A local average in the hard-core lattice gas on the edge-decorated diamond lattice

The infinite edge-decorated diamond lattice has sites A to F in each cell (x,y,z). The bonds are A–B, A–F(0,0,−1), B–C, B–D, B–E(−1,0,0), C–F(0,−1,0), D–F, E–F and their translates, where a bare letter means cell 0. Each site holds n = 0 or 1 particles. The Boltzmann weight has a factor (1 − nᵢnⱼ) for each bond and 2^nᵢ for each site. Bound ⟨nᵢ⟩ on site D, averaged over the lattice's symmetries, in any periodic Gibbs state.

Bounds are rounded outwards (lower ones down, upper ones up), and the gaps between them come from the printed numbers.

Averaging over lattice symmetries keeps a state Gibbs. In a Gibbs state any finite set of free sites has Boltzmann probabilities given its boundary (the Dobrushin–Lanford–Ruelle equations), but the boundary's distribution is unknown. So any quantity's average lies between its least and greatest conditional mean, and terms that average to zero by symmetry may be added to it first. The tables give these conditional means, with one boundary state for each distinct row of means, and in each ⟨X⟩ is the wanted average. Boundary states that break an exclusion, or leave the free sites no allowed state, cannot occur and are left out.

Let site 0 = A be free, with the boundary 1 = B, 2 = F(0,0,−1). Take X = n₀.
boundary | odds 0:1 | X
00 | 1:2 | 2/3
01 | 1:0 | 0
X is least at 01, so ⟨X⟩ ≥ 0. X is greatest at 00, so ⟨X⟩ ≤ 2/3.

Let sites 0 = A and 1 = B be free, with the boundary 2 = F(0,0,−1), 3 = C, 4 = D, 5 = E(−1,0,0). Take X = n₀, Y = n₁, V = n₂ and W = (n₃ + n₄ + n₅)/3. By symmetry ⟨Y⟩ = ⟨V⟩ and ⟨X⟩ = ⟨W⟩.
boundary | odds 00:01:10 | X | Y | V | W | X − (10/7)(Y − V) + (8/7)(X − W) | X + (1/2)(Y − V)
0000 | 1:2:2 | 2/5 | 2/5 | 0 | 0 | 2/7 | 0.600
0001 | 1:0:2 | 2/3 | 0 | 0 | 1/3 | 1.048 | 2/3
0011 | 1:0:2 | 2/3 | 0 | 0 | 2/3 | 0.667 | 2/3
0111 | 1:0:2 | 2/3 | 0 | 0 | 1 | 2/7 | 2/3
1000 | 1:2:0 | 0 | 2/3 | 1 | 0 | 0.476 | −0.167
1001 | 1:0:0 | 0 | 0 | 1 | 1/3 | 1.048 | −0.500
1011 | 1:0:0 | 0 | 0 | 1 | 2/3 | 0.667 | −0.500
1111 | 1:0:0 | 0 | 0 | 1 | 1 | 2/7 | −0.500
X − (10/7)(Y − V) + (8/7)(X − W) is least at 0000, 0111 and 1111, so ⟨X⟩ ≥ 2/7. X + (1/2)(Y − V) is greatest at 0001, 0011 and 0111, so ⟨X⟩ ≤ 2/3.

Let sites 0 = F(0,0,−1), 1 = A and 2 = B be free, with the boundary 3 = C(0,1,−1), 4 = D(0,0,−1), 5 = E(0,0,−1), 6 = C, 7 = D, 8 = E(−1,0,0). Take X = n₁, Y = (n₃ + n₄ + n₅ + n₆ + n₇ + n₈)/6, V = (n₁n₃ + n₁n₄ + n₁n₅ + n₁n₆ + n₁n₇ + n₁n₈)/6 and W = (n₃n₄ + n₃n₅ + n₄n₅ + n₆n₇ + n₆n₈ + n₇n₈)/6. By symmetry ⟨X⟩ = ⟨Y⟩ and ⟨V⟩ = ⟨W⟩.
boundary | odds 000:001:010:100:101 | X | Y | V | W | X + (11/6)(X − Y) − (11/8)(V − W)
000000 | 1:2:2:2:4 | 2/11 | 0 | 0 | 0 | 0.515
000001 | 1:0:2:2:0 | 2/5 | 1/6 | 1/15 | 0 | 0.736
000011 | 1:0:2:2:0 | 2/5 | 1/3 | 2/15 | 1/6 | 0.568
000111 | 1:0:2:2:0 | 2/5 | 1/2 | 1/5 | 1/2 | 0.629
001001 | 1:0:2:0:0 | 2/3 | 1/3 | 2/9 | 0 | 0.972
001011 | 1:0:2:0:0 | 2/3 | 1/2 | 1/3 | 1/6 | 0.743
001111 | 1:0:2:0:0 | 2/3 | 2/3 | 4/9 | 1/2 | 0.743
011011 | 1:0:2:0:0 | 2/3 | 2/3 | 4/9 | 1/3 | 37/72
011111 | 1:0:2:0:0 | 2/3 | 5/6 | 5/9 | 2/3 | 37/72
111111 | 1:0:2:0:0 | 2/3 | 1 | 2/3 | 1 | 37/72
X + (11/6)(X − Y) − (11/8)(V − W) is least at 011011, 011111 and 111111, so ⟨X⟩ ≥ 37/72. X is greatest at 001001, 001011 and four other rows, so ⟨X⟩ ≤ 2/3.

Using every such identity gives a linear program for the boundary states' probabilities. Each row below adds one set of free sites, which replaces any that it contains. Gaps are relative to |⟨nᵢ⟩|, which is 0.628 at the last row's midpoint.
region added | unknowns | ⟨nᵢ⟩ ≥ | ⟨nᵢ⟩ ≤ | gap | time
each single site | 8 | 0.000 | 0.667 | 106% | 0.01 s
A, B | 8 | 0.606 | 0.633 | 4.3% | <0.01 s
A, B, C | 9 | 0.606 | 0.629 | 3.7% | <0.01 s
F(0,0,−1), A, B | 22 | 0.606 | 0.629 | 3.7% | 0.02 s
A, B, C, D | 21 | 0.606 | 0.629 | 3.7% | 0.02 s
E(−1,0,0), A, B, C, D | 18 | 0.606 | 0.629 | 3.7% | 0.02 s
E(−1,0,0), F(−1,0,0), A, B, C, D | 20 | 0.6273 | 0.6289 | 0.25% | 0.02 s
D(0,0,−1), F(0,0,−1), A(0,1,−1), B(0,1,−1), C(0,1,−1), D(0,1,−1), A | 44 | 0.6273 | 0.6286 | 0.21% | 0.04 s
D(0,0,−1), F(0,0,−1), E(−1,1,−1), A(0,1,−1), B(0,1,−1), C(0,1,−1), D(0,1,−1), A | 40 | 0.6273 | 0.6286 | 0.21% | 0.06 s
D(0,0,−1), E(0,0,−1), F(0,0,−1), E(−1,1,−1), A(0,1,−1), B(0,1,−1), C(0,1,−1), D(0,1,−1), A | 13 | 0.6273 | 0.6286 | 0.21% | 0.02 s

In row 10, the range is [0.1818, 0.6342] from one region and its own symmetries alone, [0.6271, 0.6286] with identities between single sites and [0.6273, 0.6286] with those between pairs. With the weight 2^(nᵢ) changed to w^(nᵢ), row 10 gives [0.4915, 0.4928] at w = 5/4, [0.5448, 0.5463] at w = 3/2, [0.7297, 0.7304] at w = 3 and [0.8263, 0.8265] at w = 5.